From D towards DQG, one inequality at a time: [4]radialene (C₈H₈), (8e, 8o)

The model geometry is planar D4h, with these bond lengths in Å: C1–C2, C3–C4, C5–C6, C7–C8 1.33; C2–C3, C2–C7, C3–C5, C5–C7 1.48; C1–H1, C1–H2, C4–H3, C4–H4, C6–H5, C6–H6, C8–H7, C8–H8 1.08. Angle: H1–C1–C2 122°. H is the Coulomb Hamiltonian of 8 electrons in the 8 natural orbitals of a ¹Ag CASSCF/6-31G solution, with 24 inner orbitals (9 ag, 3 b₃g, 6 b₁u, 6 b₂u) kept full. This finite model is defined by its integrals in double precision, and its lower bounds say nothing about the continuum.

Orbitals (D2h labels; main atomic weights):
1 (b₃u): π(C–C); C2/C3/C5/C7 2p 76%, C1/C4/C6/C8 2p 24%
2 (b₁g): π(C3–C4, C7–C8); C4/C8 2p 52%, C3/C7 2p 48%
3 (b₂g): π(C1–C2, C5–C6); C1/C6 2p 52%, C2/C5 2p 48%
4 (b₃u): nonbonding π; C1/C4/C6/C8 2p 74%, C2/C3/C5/C7 2p 25%
5 (b₃u): nonbonding π; C1/C4/C6/C8 2p 76%, C2/C3/C5/C7 2p 24%
6 (b₁g): π*(C3–C4, C7–C8); C3/C7 2p 52%, C4/C8 2p 48%
7 (b₂g): π*(C1–C2, C5–C6); C2/C5 2p 52%, C1/C6 2p 48%
8 (b₃u): π*(C–C); C2/C3/C5/C7 2p 74%, C1/C4/C6/C8 2p 25%

The determinant Φ with occupations |22220000⟩ lies at −307.3707 hartree. E is H's lowest singlet eigenvalue, in millihartree (mEh) from there, and −E will be called the correlation energy. Starting from the D lower bound, how much does each short violated inequality of type Q or G buy?

Energy bounds are rounded outwards (lower ones down, upper ones up). The gaps and percentages that follow come from the printed numbers.

⟨H⟩ is linear in the one- and two-electron density matrices (the moments), so its minimum under conditions that every state obeys is a lower bound, here certified in interval arithmetic. The minimizing moments are called the optimum. With annihilators a, occupations n = a†a and their total N, ⟨B†B⟩ ≥ 0 for any linear combination B of monomials aa (D), a†a† (Q) or a†a (G). The moments are spin-invariant, and obey the sum rules ⟨X(N − 8)⟩ = ⟨XS_z⟩ = 0 for X = 1 or a†a.

Full CI (492 ¹Ag functions) gives a state Ψ with the leading weights |22220000⟩ 0.815, |21211100⟩ 0.025, |22111010⟩ 0.025, |22202000⟩ 0.023, |20220200⟩ 0.011, |22020020⟩ 0.011 and occupations 1.946, 1.904, 1.904, 1.851, 0.164, 0.092, 0.092, 0.047. Ψ proves E ≤ −122.41 and is numerically exact, so a lower bound's gap to that is its own slack. D gives E ≥ −2145.6, a gap of 1653% of the correlation energy, and DQG gives E ≥ −133.98 (9.5%, in 0.08 s). Each step below finds a few monomials that expose a violation in the last optimum, imposes the condition on all their combinations (a small block of its matrix), and minimizes again. Progress is given as a share of the way from D to DQG. Moments are uncertified, and those of the D optimum include the occupations 2.920, 1.951, 1.951, 0.929, 0.122, 0.049, 0.049, 0.029.

Step 1. The optimum violates G on orbitals 1 [π(C–C)] and 2 [π(C3–C4, C7–C8)]. Take B₁ = a†₂↑a₁↓ and B₂ = a†₁↑a₂↓.
rounded mean of | Ψ | D
B₁†B₁ = n₁↓(1−n₂↑) = n₁↓ − n₁↓n₂↑ | 0.040 | 0.365
B₂†B₂ = (1−n₁↑)n₂↓ = n₂↓ − n₁↑n₂↓ | 0.019 | −0.120
B₁†B₂ = a†₁↓a₂↑a†₁↑a₂↓ = −a†₁↑a†₁↓a₂↓a₂↑ | −0.007 | 2.662
The last column's −0.120 for B₂ is already impossible, and the cross term makes it worse. For B = B₁ − B₂, ⟨B†B⟩ = 0.365 − 0.120 − 2×2.662 = −5.079, against 0.073 in Ψ. Then E ≥ −2138.3, up by 7.3, and 0.4% of the way.

Step 2. The optimum violates G on orbitals 1 [π(C–C)] and 3 [π(C1–C2, C5–C6)]. Take B₁ = a†₁↑a₃↓ and B₂ = a†₃↑a₁↓.
rounded mean of | Ψ | after step 1
B₁†B₁ = (1−n₁↑)n₃↓ = n₃↓ − n₁↑n₃↓ | 0.019 | −0.121
B₂†B₂ = n₁↓(1−n₃↑) = n₁↓ − n₁↓n₃↑ | 0.040 | −0.680
B₁†B₂ = a†₃↓a₁↑a†₃↑a₁↓ = −a†₃↑a†₃↓a₁↓a₁↑ | −0.007 | 3.338
The last column's −0.680 for B₂ is already impossible, and the cross term makes it worse. For B = B₁ − B₂, ⟨B†B⟩ = −0.121 − 0.680 − 2×3.338 = −7.477, against 0.073 in Ψ. Then E ≥ −2084.4, up by 53.9, and 3.0% of the way.

Step 3. The optimum violates G on orbitals 1 [π(C–C)], 2 [π(C3–C4, C7–C8)] and 4 [nonbonding π]. Take B₁ = a†₂↓a₄↓ and B₂ = a†₁↑a₂↑.
rounded mean of | Ψ | after step 2
B₁†B₁ = (1−n₂↓)n₄↓ = n₄↓ − n₂↓n₄↓ | 0.044 | −0.418
B₂†B₂ = (1−n₁↑)n₂↑ = n₂↑ − n₁↑n₂↑ | 0.025 | −0.631
B₁†B₂ = a†₄↓a₂↓a†₁↑a₂↑ = a†₁↑a†₄↓a₂↓a₂↑ | −0.008 | 2.259
The last column's −0.631 for B₂ is already impossible, and the cross term makes it worse. For B = B₁ − B₂, ⟨B†B⟩ = −0.418 − 0.631 − 2×2.259 = −5.567, against 0.085 in Ψ. Then E ≥ −1842.6, up by 241.8, and 15% of the way.

Step 4. The optimum violates G on orbitals 1 [π(C–C)], 3 [π(C1–C2, C5–C6)] and 4 [nonbonding π]. Take B₁ = a†₄↓a₃↓ and B₂ = a†₃↑a₁↑.
rounded mean of | Ψ | after step 3
B₁†B₁ = n₃↓(1−n₄↓) = n₃↓ − n₃↓n₄↓ | 0.071 | −0.703
B₂†B₂ = n₁↑(1−n₃↑) = n₁↑ − n₁↑n₃↑ | 0.046 | −0.849
B₁†B₂ = a†₃↓a₄↓a†₃↑a₁↑ = a†₃↑a†₃↓a₄↓a₁↑ | 0.008 | −2.482
The last column's −0.849 for B₂ is already impossible, and the cross term makes it worse. For B = B₁ + B₂, ⟨B†B⟩ = −0.703 − 0.849 − 2×2.482 = −6.516, against 0.133 in Ψ. Then E ≥ −1636.5, up by 206.1, and 25% of the way.

Step 5. The optimum violates G on orbitals 2 [π(C3–C4, C7–C8)] and 4 [nonbonding π]. Take B₁ = a†₂↑a₄↑ and B₂ = a†₄↓a₂↓.
rounded mean of | Ψ | after step 4
B₁†B₁ = (1−n₂↑)n₄↑ = n₄↑ − n₂↑n₄↑ | 0.044 | 0.000
B₂†B₂ = n₂↓(1−n₄↓) = n₂↓ − n₂↓n₄↓ | 0.071 | −0.211
B₁†B₂ = a†₄↑a₂↑a†₄↓a₂↓ = a†₄↑a†₄↓a₂↓a₂↑ | 0.018 | −1.497
The last column's −0.211 for B₂ is already impossible, and the cross term makes it worse. For B = B₁ + B₂, ⟨B†B⟩ = 0.000 − 0.211 − 2×1.497 = −3.205, against 0.151 in Ψ. Then E ≥ −1597.7, up by 38.8, and 27% of the way.

Step 6. The optimum violates G on orbital 1 [π(C–C)]. For B = a†₁↑a₁↓, B†B = (1−n₁↑)n₁↓ = n₁↓ − n₁↑n₁↓ has the mean 0.021 in Ψ, but −0.680 in that optimum. Then E ≥ −1589.8, up by 7.9, and 28% of the way.

Step 7. The optimum violates G on orbitals 2 [π(C3–C4, C7–C8)] and 6 [π*(C3–C4, C7–C8)]. For B = a†₂↑a₆↑, B†B = (1−n₂↑)n₆↑ = n₆↑ − n₂↑n₆↑ has the mean 0.026 in Ψ, but −0.640 in that optimum. Then E ≥ −1538.2, up by 51.6, and 30% of the way.

Step 8. The optimum violates G on orbitals 3 [π(C1–C2, C5–C6)] and 7 [π*(C1–C2, C5–C6)]. For B = a†₃↑a₇↑, B†B = (1−n₃↑)n₇↑ = n₇↑ − n₃↑n₇↑ has the mean 0.026 in Ψ, but −0.785 in that optimum. Then E ≥ −1499.3, up by 38.9, and 32% of the way.

Step 9. The optimum violates G on orbitals 1 [π(C–C)], 3 [π(C1–C2, C5–C6)] and 4 [nonbonding π]. Take B₁ = a†₄↑a₃↑ and B₂ = a†₁↑a₃↑.
rounded mean of | Ψ | after step 8
B₁†B₁ = n₃↑(1−n₄↑) = n₃↑ − n₃↑n₄↑ | 0.071 | 0.113
B₂†B₂ = (1−n₁↑)n₃↑ = n₃↑ − n₁↑n₃↑ | 0.025 | −0.249
B₁†B₂ = −n₃↑a†₁↑a₄↑ | 0.000 | −0.778
The last column's −0.249 for B₂ is already impossible, and the cross term makes it worse. For B = B₁ + B₂, ⟨B†B⟩ = 0.113 − 0.249 − 2×0.778 = −1.692, against 0.096 in Ψ. Then E ≥ −1430.1, up by 69.2, and 36% of the way.

Step 10. The optimum violates G on orbitals 1 [π(C–C)] and 4 [nonbonding π]. For B = a†₁↑a₄↑, B†B = (1−n₁↑)n₄↑ = n₄↑ − n₁↑n₄↑ has the mean 0.025 in Ψ, but −0.766 in that optimum. Then E ≥ −1411.6, up by 18.5, and 36% of the way.

Some later steps, taken in the same way:
step | type | the block's lowest eigenvalue | E ≥ | of the way | gap over −E
15 | G | −0.55 | −1223.9 | 46% | 900%
20 | G | −0.52 | −1151.8 | 49% | 841%
30 | G | −0.39 | −1044.1 | 55% | 753%
40 | G | −0.36 | −944.9 | 60% | 672%

At step 10, withdrawing the block of step 1, 2, 3, 4, 5, 6, 7, 8, 9 or 10 would cost 64.3, 31.3, 219.6, 41.1, 34.4, under 0.1, 60.8, 108.7, 87.7 or 18.5 mEh. After step 40, the whole matrices still have an eigenvalue of −0.55 in Q and −2.0 in G.